Temple and Schur bounds for Fe₅ as a sulfide-bridged cubane with a dangling site

Sites 1, 4, 5 are Fe²⁺ (s = 2); sites 2, 3 are Fe³⁺ (s = 5/2). H = Σ J Sᵢ·Sⱼ over 7 bonds (model values, cm⁻¹):
J = 350 on 2–3
J = 200 on 1–2, 1–3, 2–4, 3–4
J = 100 on 4–5
J = 50 on 1–4
Bound E(S), the lowest energy of total spin S, and find the ground state's spin.

Bounds are rounded outwards (lower ones down, upper ones up), and the squared elements w and the terms of Schur's sum are rounded up. Errors and differences come from the printed numbers.

With S(…) summing spins, H is H₀ = 50 S₁·S₄ + 350 S₂·S₃ + 200 S(1,4)·S(2,3) plus V = 100 S₄·S₅. If S(1,4), S(2,3) and S(1,2,3,4) have spins a, b and c, H₀ has Kambe's levels ε = −75 a(a+1) + 75 b(b+1) + 100 c(c+1) − 3362.5. Also 100 S₄·S₅ ≥ −100×2×(2 + 1) = −600.

By Weyl, a sector's nth level is at least its nth ε − 600; ρ is this bound for n = 2. Its first Kambe state has ⟨H⟩ = η ≥ E, where each bond of V adds J × projection factors × the dot product of the groups it joins. V's squared elements w to other states follow from 6j symbols, and only nonzero ones are listed. Temple gives E ≥ η − Σw/(ρ − η) if η < ρ. The Schur complement gives E ≥ L if L < ρ and Σ w/(ε − 600 − L) ≤ η − L.

S = 0, 18 multiplets: (a, b, c) = (4, 2, 2) at ε = −3812.5, (3, 1, 2) at −3512.5, (4, 3, 2) at −3362.5, (2, 0, 2) at −3212.5, …
  η = −3812.5 + 100×(5/6)×(−6) = −4312.5, and ρ = −4112.5.
  To (3, 2, 2) at −3212.5: w = 100²×9/7 < 12858
  Temple: E ≥ −4312.5 − 12858/200 ≥ −4376.8.
  Schur: L = −4337.1 works, as 12858/524.6 ≤ 24.52 ≤ 24.6.

S = 1, 51 multiplets: (a, b, c) = (4, 2, 2) at ε = −3812.5, (4, 3, 1) at −3762.5, (3, 2, 1) at −3612.5, (3, 1, 2) at −3512.5, …
  η = −3812.5 + 100×(5/6)×(−5) = −25375/6, between −4229.17 and −4229.16, and ρ = −4362.5.
  To (3, 2, 1) at −3612.5: w = 100²×81/70 < 11572
  To (3, 2, 2) at −3212.5: w = 100²×25/28 < 8929
  To (4, 2, 3) at −3212.5: w = 100²×5/9 < 5556
  To (3, 2, 3) at −2612.5: w = 100²×1/105 < 95.24
  Temple fails, as η ≥ ρ.
  Schur: L = −4362.6 works, as 11572/150.1 + 8929/550.1 + 5556/550.1 + 95.24/1150.1 ≤ 77.1 + 16.24 + 10.1 + 0.09 = 103.53 ≤ 133.43. Only L < ρ stops L from rising, although V doesn't couple the first state to the second.

S = 2, 75 multiplets: (a, b, c) = (4, 2, 2) at ε = −3812.5, (4, 3, 1) at −3762.5, (3, 2, 1) at −3612.5, (3, 1, 2) at −3512.5, …
  η = −3812.5 + 100×(5/6)×(−3) = −4062.5, and ρ = −4362.5.
  To (3, 2, 1) at −3612.5: w = 100²×27/10 = 27000
  To (3, 2, 2) at −3212.5: w = 100²×9/28 < 3215
  To (4, 2, 3) at −3212.5: w = 100²×10/7 < 14286
  To (3, 2, 3) at −2612.5: w = 100²×6/245 < 244.9
  Temple fails, as η ≥ ρ.
  Schur: L = −4362.6 works, as 27000/150.1 + 3215/550.1 + 14286/550.1 + 244.9/1150.1 ≤ 179.89 + 5.85 + 25.97 + 0.22 = 211.93 ≤ 300.1. Only L < ρ stops L from rising, although V doesn't couple the first state to the second.

S = 3, 85 multiplets: (a, b, c) = (4, 2, 2) at ε = −3812.5, (4, 3, 1) at −3762.5, (3, 2, 1) at −3612.5, (3, 1, 2) at −3512.5, …
  η = −3812.5 + 0 = −3812.5, and ρ = −4362.5.
  To (3, 2, 1) at −3612.5: w = 100²×108/35 < 30858
  To (4, 2, 3) at −3212.5: w = 100²×15/7 < 21429
  To (3, 2, 3) at −2612.5: w = 100²×9/245 < 367.4
  Temple fails, as η ≥ ρ.
  Schur: L = −4362.6 works, as 30858/150.1 + 21429/550.1 + 367.4/1150.1 ≤ 205.59 + 38.96 + 0.32 = 244.87 ≤ 550.1. Only L < ρ stops L from rising, although V doesn't couple the first state to the second.

Diagonalization certifies −4328.8491 ≤ E(0) ≤ −4328.8490. Errors from that upper end, relative to η − E ≈ −4312.5 + 4328.849 = 16.349, with Schur and Ritz keeping the lowest Kambe states exactly:
  Weyl: ≥ −4412.5 (512%)
  Temple: ≥ −4376.8 (293%)
  1 to 3 states: ≥ −4337.1 (50%), ≤ −4312.5 (100%)
  5 states: ≥ −4329.12 (1.7%), ≤ −4328.26 (3.6%)
  10 states: ≥ −4328.8564 (0.045%), ≤ −4328.831 (0.11%)
Second-order perturbation theory, −4312.5 − 12858/600 ≈ −4333.9, is too low by 31% of η − E.

For other spins Weyl gives E(4) ≥ −4412.5 from (4, 2, 2), E(5) ≥ −4112.5 from (4, 1, 3), E(6) ≥ −3462.5 from (4, 0, 4), and no less for the rest. Schur improves that to E(4) ≥ −4112.6. That leaves S = 0, 1, 2 and 3 open. With every sector diagonalized, E(0) ≤ −4328.849 and any other spin has E ≥ −4278.48, so 0 is lowest, by at least 50.369 cm⁻¹.